Magnetization steps of spins 1/2 on a heptagonal prism

All 14 sites have spin s = 1/2. H = Σ J Sᵢ·Sⱼ over 21 bonds:
J = 1 on the path 1–2–…–7, the path 8–9–…–14, 1–7, 1–8, 2–9, 3–10, 4–11, 5–12, 6–13, 7–14, 8–14
Bound the lowest energy E(S) of each total spin. With M the total Sᶻ, which M are provably the ground state's in H − hM?

Bounds on E(S) are rounded outwards (lower ones down, upper ones up), and the largest ε is rounded up. Gaps, steps and percentages come from the printed numbers.

The polarized state has E(7) = 21×0.25 = 5.25. A magnon Σ uᵢS⁻ᵢ lowers this by ε if εuᵢ = Σⱼ J sⱼ(uᵢ − uⱼ). Here Σⱼ J sⱼ is 1.5 on every site, which leads to ε(ε − 1)(ε³ − (7/2)ε² + (7/2)ε − 7/8)²(ε³ − (13/2)ε² + (27/2)ε − 71/8)² = 0. The largest ε is the top root of ε³ − (13/2)ε² + (27/2)ε − 71/8, just under 2.901 (2-fold). Magnons are bosons whose hard cores and SᶻSᶻ repulsion (J > 0) only raise the energy, so E(7 − k) ≥ 5.25 − 2.901k, and ε is the saturation field.

For S = 3, split H − 2M into solvable pieces and their symmetry images, whose minima add up to a lower bound. S(A) sums the spins on the sites A, and a ⊗ b → c gives the sizes of two spins and of their sum. M′ is a piece's own M:
  0.5 S₁·S₂ − 0.5M′ is least at 1/2 ⊗ 1/2 → 0: 0.5×(−0.75) − 0.5×0 = −0.375 [14 images]
  0.5 S(1,9)·S(2,8) − 0.5M′ is least at 1 ⊗ 1 → 0: 0.5×(−2) − 0.5×0 = −1 [7 images]
Bonds in several pieces get their full J: 2×0.5 = 1 on 1–2, 1–8 (and bonds equivalent by symmetry). The pieces' fields total 4×0.5 = 2 on every site. The sum is −14×0.375 − 7×1 = −12.25, so at M = S, E(S) ≥ −12.25 + 2S.

A moment bound minimizes ⟨H⟩ requiring only ⟨O†O⟩ ≥ 0 for spin polynomials O of a given degree (at degree 3, scalars and vectors on connected sites), and that S² acts as S(S+1) in the moments used. From degree 2 it also uses two facts about a sector's lowest state: ⟨[H, Sᵢ·Sⱼ×Sₖ]⟩ = 0, and ⟨[O, [H, O]]⟩ ≥ 0 for O = Σ c Sᵢ·Sⱼ. At S = 3 the sizes are 7 (<0.1 s), 145 (0.2 s) and 439 (0.4 s) moments. Certified bounds on E(S), with the pieces retuned for each S:
S | multiplets | magnons ≥ | pieces ≥ | degree 1 ≥ | degree 2 ≥ | degree 3 ≥ | trial ≤
6 | 13 | 2.349 | 2.250 | −6.008 | 2.349 | 2.349 | 2.350
5 | 77 | −0.552 | −0.750 | −8.494 | −0.579 | −0.495 | −0.360
4 | 273 | −3.453 | −3.750 | −10.566 | −3.086 | −2.975 | −2.721
3 | 637 | −6.354 | −6.250 | −12.224 | −5.094 | −4.986 | −4.667
2 | 1001 | −9.255 | −8.250 | −13.467 | −6.597 | −6.514 | −6.176
1 | 1001 | −12.156 | −8.750 | −14.296 | −7.611 | −7.525 | −7.261
0 | 429 | −15.057 | −8.750 | −14.711 | −8.079 | −8.043 | −8.035

Relative to the spectrum's width, about 5.25 + 8.035 = 13.285, the worst gaps to the trial energies are 53% for magnons (at S = 0), 16% for pieces (at S = 2), 63% for degree 1 (at S = 6), 3.2% for degree 2 (at S = 3) and 2.5% for degree 3 (at S = 2).

M = S is lowest wherever its trial energy − hS is below the lower bound − hS′ of every other spin S′. That proves these steps below saturation:
  M = 0 between h = 0 and −7.525 + 8.035 = 0.51
  M = 5 between h = −0.36 + 2.975 = 2.615 and 2.349 + 0.36 = 2.709
  M = 6 between h = 2.35 + 0.495 = 2.845 and 5.25 − 2.35 = 2.9
The widest of these, at M = 0, spans 18% of the saturation field. The table leaves M = 1, 2, 3 and 4 undecided.